Weighted cluster bounds for the Hubbard model of poly(thieno[3,2-b]thiophene-2,5-diyl)

An infinite chain of C6H2S2 units is modelled by one π orbital on each of the sites A, B, D, E, G, L (carbon); C, F (sulfur). Each cell's bonds, with the far end's cell offset in brackets, are of six types:
  α: A–B, G–L, with t = 2.6
  β: D–E, with t = 2.6
  γ: B–D, E–G, with t = 2.2
  δ: L–A(1), with t = 2.2
  ζ: A–C, F–L, with t = 1.7
  θ: C–E, D–F, with t = 1.7
Coordination numbers are 3 for A, D, E and L, and 2 for B, C, F and G.

  H = −Σ_bonds t T_ij + Σ_sites (U/2) q_i²,

with T_ij = Σ_σ (c†_iσ c_jσ + h.c.) and q_i = n_i − Z_i. Here U = 6; Z = 1 on A, B, D, E, G and L; Z = 2 on C and F. Energies are in eV. There are n = 5/4 electrons per site, or 10 per cell, and e is the ground-state energy per site. How well do clusters of 2 to 7 sites, and stars, bound e from below?

Bounds are rounded outwards (lower ones down, upper ones up), and levels are rounded down unless marked “about”. Unless stated otherwise, gaps and percentages come from the printed numbers.

Single bonds. Sharing each site's terms equally among its bonds writes H − μ Σ q_i, with μ = 5, as a sum of two-site operators h.
  α, 2 per cell (1 = A, 2 = B): h = −2.6 T_12 + q_1² + 1.5 q_2² − (5/3) q_1 − 2.5 q_2. Its lowest level, with two electrons, is −4.1385.
  β, 1 per cell (1 = D, 2 = E): h = −2.6 T_12 + (q_1² + q_2²) − (5/3)(q_1 + q_2). Its lowest level, with two electrons, is 1 − 0.2√701 ≥ −4.2953.
  γ, 2 per cell (1 = B, 2 = D): h = −2.2 T_12 + 1.5 q_1² + q_2² − 2.5 q_1 − (5/3) q_2. Its lowest level, with two electrons, is −3.3675.
  δ, 1 per cell (1 = L, 2 = A): h = −2.2 T_12 + (q_1² + q_2²) − (5/3)(q_1 + q_2). Its lowest level, with two electrons, is 1 − 0.2√509 ≥ −3.5123.
  ζ, 2 per cell (1 = A, 2 = C): h = −1.7 T_12 + q_1² + 1.5 q_2² − (5/3) q_1 − 2.5 q_2. Its lowest level, with three electrons, is −0.7141.
  θ, 2 per cell (1 = C, 2 = E): h = −1.7 T_12 + 1.5 q_1² + q_2² − 2.5 q_1 − (5/3) q_2. Its lowest level, with three electrons, is −0.7141.
A cell has ⟨Σ q_i⟩ = 0, so e ≥ [2 × (−4.1385) − 4.2953 + 2 × (−3.3675) − 3.5123 + 2 × (−0.7141) + 2 × (−0.7141)]/8 = −3.2095.

Stars. Give each site its own terms, with μ = 0.5, and half of each of its bonds. Its neighbours then enter through a single orbital 2, with hopping ½√(Σt²).
  A and L: Σt² = 2.6² + 2.2² + 1.7², so h = −√3.6225 T_12 + 3 q_1² − 0.5 q_1, with lowest level −2.6057 at N = 2.
  B and G: Σt² = 2.6² + 2.2², so h = −√2.9 T_12 + 3 q_1² − 0.5 q_1, with lowest level −2.2359 at N = 2.
  C and F: Σt² = 2 × 1.7², so h = −√1.445 T_12 + 3 q_1² − 0.5 q_1, with lowest level −0.7207 at N = 2.
  D and E: Σt² = 2.6² + 2.2² + 1.7², so h = −√3.6225 T_12 + 3 q_1² − 0.5 q_1, with lowest level −2.6057 at N = 2.
So e ≥ [2 × (−2.6057) + 2 × (−2.2359) + 2 × (−0.7207) + 2 × (−2.6057)]/8 = −2.0420.

Upper bounds come from trial states. Uncorrelated sites, filled at random so as to minimize just the on-site terms, have energy 0. A Hartree–Fock state (local spins up to 0.17, hardly any net spin) gives e ≤ −1.5062. Matrix-product states of bond dimension 16, 40 and 100 give e ≤ −1.6773, −1.6864 and −1.6868. A gap is the distance from a lower bound to −1.6868, relative to the energy 1.6868 gained over the uncorrelated sites.

Anderson's clusters. Averaging a ground state over the lattice's symmetries keeps its energy and gives equivalent terms equal means. The equivalent sites are A ~ L, B ~ G, C ~ F and D ~ E. So if a cluster operator h has the same total coefficient, for each type of term, as one cell of H − μ Σ q_i, then 8e = ⟨h⟩, which is at least the lowest level λ of h over all sectors of particle number and Sᶻ. Each bound has its own best μ, and a cluster's means refer to a mixture of the lowest states of h with the right density. Several clusters (I, II, …) may share h, and then their λ add. In equal sharing, each of them counts once for every symmetric copy that it has per cell. The table gives the lower bound on e when each total is shared equally, and when the shares are optimized. Sites are named by position, so B1 is site B of cell 1.
row | sites | shape | bonds | largest sector | equal weights | optimized | gap | seconds
(a) | B0 D0 E0; G0 L0 A1; A0 C0 E0 | path; path; path | 1β 1γ; 1α 1δ; 1ζ 1θ | 9 | −2.4237 | −2.3037 | 37% | 0.2
(b) | A0 B0 D0; A0 C0 E0; B0 D0 E0; G0 L0 A1 | path; path; path; path | 1α 1γ; 1ζ 1θ; 1β 1γ; 1α 1δ | 9 | −2.2604 | −2.1976 | 30% | 0.4
(c) | B0 D0 E0 F0; F0 G0 L0 A1; A0 B0 D0 E0 | star; star; path | 1β 1γ 1θ; 1α 1δ 1ζ; 1α 1β 1γ | 36 | −2.1800 | −2.0100 | 19% | 0.5
(d) | B0 D0 E0 F0; F0 G0 L0 A1; A0 B0 C0 D0 | star; star; path | 1β 1γ 1θ; 1α 1δ 1ζ; 1α 1γ 1ζ | 36 | −2.1428 | −1.9957 | 18% | 0.6
(e) | A0 B0 C0 D0 E0; F0 G0 L0 A1 B1; A0 B0 D0 E0 F0 | 5-ring; tree; tree | 1α 1β 1γ 1ζ 1θ; 2α 1δ 1ζ; 1α 1β 1γ 1θ | 100 | −2.0745 | −1.9379 | 15% | 2
(f) | A0 B0 C0 D0 E0; E0 F0 G0 L0 A1; A0 B0 D0 E0 F0 | 5-ring; tree; tree | 1α 1β 1γ 1ζ 1θ; 1α 1γ 1δ 1ζ; 1α 1β 1γ 1θ | 100 | −2.1530 | −1.9314 | 15% | 2
(g) | D0 E0 F0 G0 L0 A1; A0 B0 C0 D0 E0 G0 | 5-ring, one dangling site; 5-ring, one dangling site | 1α 1β 1γ 1δ 1ζ 1θ; 1α 1β 2γ 1ζ 1θ | 400 | −1.9346 | −1.8177 | 7.8% | 2
(h) | B0 D0 E0 F0 G0 L0 A1 | 5-ring, two dangling sites | 1α 1β 2γ 1δ 1ζ 1θ | 1225 | −1.9098 | −1.7964 | 6.5% | 2
With equal weights (f) loses to some smaller cluster. Optimized, (g) with 6 sites beats every equal-weight row.

Number the sites as listed, from 1. Row (a) has bonds β 23, γ 12 in I, α 12, δ 23 in II and ζ 12, θ 23 in III. Its optimized weights, at μ = 1.41, round to
  h on I = −2.6 T_23 − 4.4 T_12 + 2.56 q_1² + 5.09 q_2² + 0.15 q_3² − 1.02 q_1 − 2.8 q_2.
  h on II = −5.2 T_12 − 2.2 T_23 + 5.2 q_2² − 0.13 q_3² + 3.44 q_1² − 3.1 q_2 + 0.27 q_3 − 1.8 q_1.
  h on III = −3.4 T_12 − 3.4 T_23 + 0.93 q_1² + 6 q_2² + 0.76 q_3² + 0.01 q_1 − 2.82 q_2 − 0.02 q_3.
With 0, 1, 2, … electrons the lowest levels are about 11.62, 0.53, −6.68, −7.201, −7.204, −2.92, 3.98 on I; 13.14, 0.70, −7.920, −7.923, −7.922, −3.55, 3.88 on II; 31.34, 9.42, −2.57, −3.304, −3.304, −1.15, 1.68 on III. The proved minima give e ≥ [−7.2036 − 7.9232 − 3.3042]/8 ≥ −2.3039. A separate certificate, not shown, has less rounded coefficients, and its own minima over all particle numbers give −2.3037.

Row (h) has bonds α 56, β 23, γ 12 35, δ 67, ζ 46, θ 24. In its certificate, at μ = 1.22, h is the sum over rows of the coefficient times the average of the operators.
operators | equal share | mean at equal shares (uncertified) | optimized coefficient, rounded
T_ij on γ bonds, total −4.4:
  T_12 | 1/2 | 1.06 | −1.29
  T_35 | 1/2 | 0.84 | −3.11
q_i² on A and L, total 6:
  q_6² | 1/2 | 0.40 | 5.62
  q_7² | 1/2 | 0.12 | 0.38
q_i² on B and G, total 6:
  q_1² | 1/2 | 0.20 | 0.36
  q_5² | 1/2 | 0.39 | 5.64
q_i² on D and E, total 6:
  q_2² | 1/2 | 0.35 | 3.33
  q_3² | 1/2 | 0.32 | 2.67
q_i on A and L, total −2.44:
  q_6 | 1/2 | 0.01 | −2.04
  q_7 | 1/2 | 0.04 | −0.4
q_i on B and G, total −2.44:
  q_1 | 1/2 | 0.08 | −0.42
  q_5 | 1/2 | 0.06 | −2.02
q_i on D and E, total −2.44:
  q_2 | 1/2 | 0.01 | −1.54
  q_3 | 1/2 | 0.09 | −0.9
The terms that leave no choice add −5.2 T_56 − 2.6 T_23 − 2.2 T_67 − 3.4 T_46 − 3.4 T_24 + 6 q_4² − 2.44 q_4.
The levels are about 54.20, 32.11, 16.34, 5.76, −2.53, −8.25, −12.34, −13.46, −14.372, −14.367, −14.14, −11.04, −6.21, 0.72, 10.68. The proved minimum gives e ≥ −14.3720/8 = −1.7965. A separate certificate with less rounded coefficients gives −1.7964. Equal weights let ⟨q_6²⟩ exceed ⟨q_7²⟩ by 0.28, and the optimum brings both to about 0.35.

Reweighting (h) gains 0.1134, or 51% of its gap at equal weights. By the unrounded bounds of separate runs, reweighting only q_i² gives 73% of that gain, only T_ij gives 4% and only q_i gives 3%. Reweighting all but q_i² gives 7%, all but T_ij gives 84% and all but q_i gives 87%.

The gap 0.1096 of (h) splits among the terms of H by the difference of their uncertified means:
term | coefficient per site | mean in the bound | in the best trial state | part of the gap
T_ij on α bonds | −0.65 | 1.388 | 1.461 | −0.047
T_ij on β bonds | −0.325 | 1.271 | 1.379 | −0.035
T_ij on γ bonds | −0.55 | 1.083 | 0.859 | 0.123
T_ij on δ bonds | −0.275 | 0.987 | 0.697 | 0.080
T_ij on ζ bonds | −0.425 | 0.582 | 0.609 | −0.011
T_ij on θ bonds | −0.425 | 0.670 | 0.582 | 0.037
q_i² on A and L | 0.75 | 0.350 | 0.336 | −0.011
q_i² on B and G | 0.75 | 0.340 | 0.327 | −0.010
q_i² on C and F | 0.75 | 0.178 | 0.162 | −0.012
q_i² on D and E | 0.75 | 0.355 | 0.350 | −0.004

Result: −1.7964 ≤ e ≤ −1.6868 eV, a gap of 6.5%. The lower bound comes from the separate certificate for row (h). The best mean-field energy found, −1.5062, is too high by 0.1806 to 0.2902.